Weighted Anderson clusters for the spin-(5/2, ½) Heisenberg dimerized J₁–J₂ chain

Each cell n ∈ ℤ has spins aₙ and bₙ of lengths 5/2 and ½ (ħ = 1), and

H = Σₙ [aₙ·bₙ + 0.5 bₙ·aₙ₊₁ − 1.5 (aₙ·aₙ₊₁ + bₙ·bₙ₊₁)].

Bound the ground-state energy per cell, e, by sharing each coupling among its copies in a finite cluster, equally and then optimally.

Gaps and percentage ranges come from the printed, rounded bounds, and the ranges are rounded outwards (lower ends down, upper ends up).

If the translates of K add up to H, then e is at least K's lowest level. All bounds are verified and rounded outwards. On the consecutive sites a₁, b₁, a₂, b₂ (written a₁…b₂), equal shares give

K = (1/2) (a₁·b₁ + a₂·b₂ + b₁·a₂) − (3/2) (a₁·a₂ + b₁·b₂).

For total spin 4, with a₁ + b₁ and a₁ + b₁ + a₂ of lengths (2, 7/2), (3, 7/2), (2, 9/2) or (3, 9/2), the matrix is [[−79/72, 11√5/9, 5√2/36, −5√22/36], [11√5/9, 29/8, √10/36, √110/12], [5√2/36, √10/36, −100/9, 65√11/72], [−5√22/36, √110/12, 65√11/72, −23/12]]. The lowest sectors of K begin at −4.164 for total spin 3 (4 multiplets), −12.018 for 4 (4), −10.353 for 5 (3) and −7.875 for 6 (1). So e ≥ −12.018.

The lowest multiplet has ⟨a₁·b₁⟩ = −1.50 and ⟨a₂·b₂⟩ = −1.57. To first order, moving part of a positive coupling to a copy with a higher mean raises the level. Optimizing and rounding gives

K = 0.75 a₁·b₁ + 0.25 a₂·b₂ + 0.5 b₁·a₂ − 1.5 a₁·a₂ − 1.5 b₁·b₂.

For total spin 4, with a₁ + b₁ and a₁ + b₁ + a₂ of lengths (2, 7/2), (3, 7/2), (2, 9/2) or (3, 9/2), the matrix is [[−43/24, 11√5/9, 0, −5√22/36], [11√5/9, 271/72, √10/36, √110/18], [0, √10/36, −67/6, 65√11/72], [−5√22/36, √110/18, 65√11/72, −47/36]]. The lowest sectors of K begin at −4.144 for total spin 3, −12.009 for 4, −10.849 for 5 and −7.875 for 6. So e ≥ −12.009.

Matrix-product states of bond dimension χ give e ≤ −11.805 (χ = 2), −11.854 (χ = 4) and −11.856 (χ = 8 to 48). For 6 of the 10 clusters tried, picked by their results, the table has the lower bound with equal shares, that level's total spin, and the bound with optimized shares. A gap is the distance to −11.856 as a fraction of |e| ≈ 11.856.

cluster | spins | states | equal shares | total spin | gap | optimized | gap | time
a₁…b₂ | 4 | 144 | −12.018 | 4 | 1.4% | −12.009 | 1.3% | 0.02 s
a₁…a₃ | 5 | 864 | −11.932 | 13/2 | 0.64% | −11.921 | 0.55% | 0.06 s
a₁…b₃ | 6 | 1728 | −11.939 | 6 | 0.70% | −11.921 | 0.55% | 0.1 s
b₁…b₄ | 7 | 3456 | −11.949 | 11/2 | 0.78% | −11.921 | 0.55% | 0.3 s
a₁…a₄ | 7 | 10368 | −11.906 | 17/2 | 0.42% | −11.895 | 0.33% | 0.5 s
a₁…b₄ | 8 | 20736 | −11.912 | 8 | 0.47% | −11.892 | 0.30% | 1 s

So −11.892 ≤ e ≤ −11.856. The lower bound comes from the row a₁…b₄, whose shares are listed below. The cluster b₁…b₄, which cuts a₁·b₁, a₁·a₂, b₀·b₁ on the left and b₄·a₅, a₄·a₅, b₄·b₅ on the right, leaves an optimized gap of 0.065, which is 1.7 times the 0.039 of a₁…a₄, which cuts b₀·a₁, a₀·a₁, b₀·b₁ on the left and a₄·b₄, a₄·a₅, b₃·b₄ on the right. On b₁…b₄ optimizing gains 0.028. With the rest kept equal, reweighting aₙ·bₙ alone recovers 37% of the unrounded gain; bₙ·aₙ₊₁ alone, 35%; aₙ·aₙ₊₁ and bₙ·bₙ₊₁ alone, 25% (separate gains need not add up).

On a₁…b₄, the rounded shares below, listed from left to right, prove e ≥ −11.892. At the optimum, some state of the lowest level gives all copies of a term one mean. The means are uncertified.

term | copies' means at equal shares | new shares | common mean at the optimum | trial state
aₙ·bₙ | −1.52, −1.46, −1.46, −1.58 | 0.083, 0.52, 0.332, 0.065 | −1.485 | −1.484
bₙ·aₙ₊₁ | −1.41, −1.41, −1.46 | 0.071, 0.209, 0.22 | −1.412 | −1.390
aₙ·aₙ₊₁ | 6.23, 6.21, 6.21 | −0.739, −0.466, −0.295 | 6.224 | 6.210
bₙ·bₙ₊₁ | 0.24, 0.24, 0.25 | 0.374, −2.216, 0.342 | 0.244 | 0.242

The classical energy is −11.625, so fluctuations deepen it by 1.9 to 2.3%. Linear spin-wave theory gives −11.8470, above [−11.892, −11.856].

With coupling J on aₙ·aₙ₊₁ and bₙ·bₙ₊₁, the cluster a₁…b₂ has these rounded best shares. The upper bounds use χ ≤ 16.

J | equal-share bound | shares of aₙ·bₙ | e ≥ | e ≤
−0.375 | −4.736 | 0.75, 0.25 | −4.711 | −4.636
−0.75 | −7.156 | 0.75, 0.25 | −7.140 | −7.030
−2.25 | −16.888 | 0.75, 0.25 | −16.882 | −16.702
−3 | −21.760 | 0.75, 0.25 | −21.755 | −21.558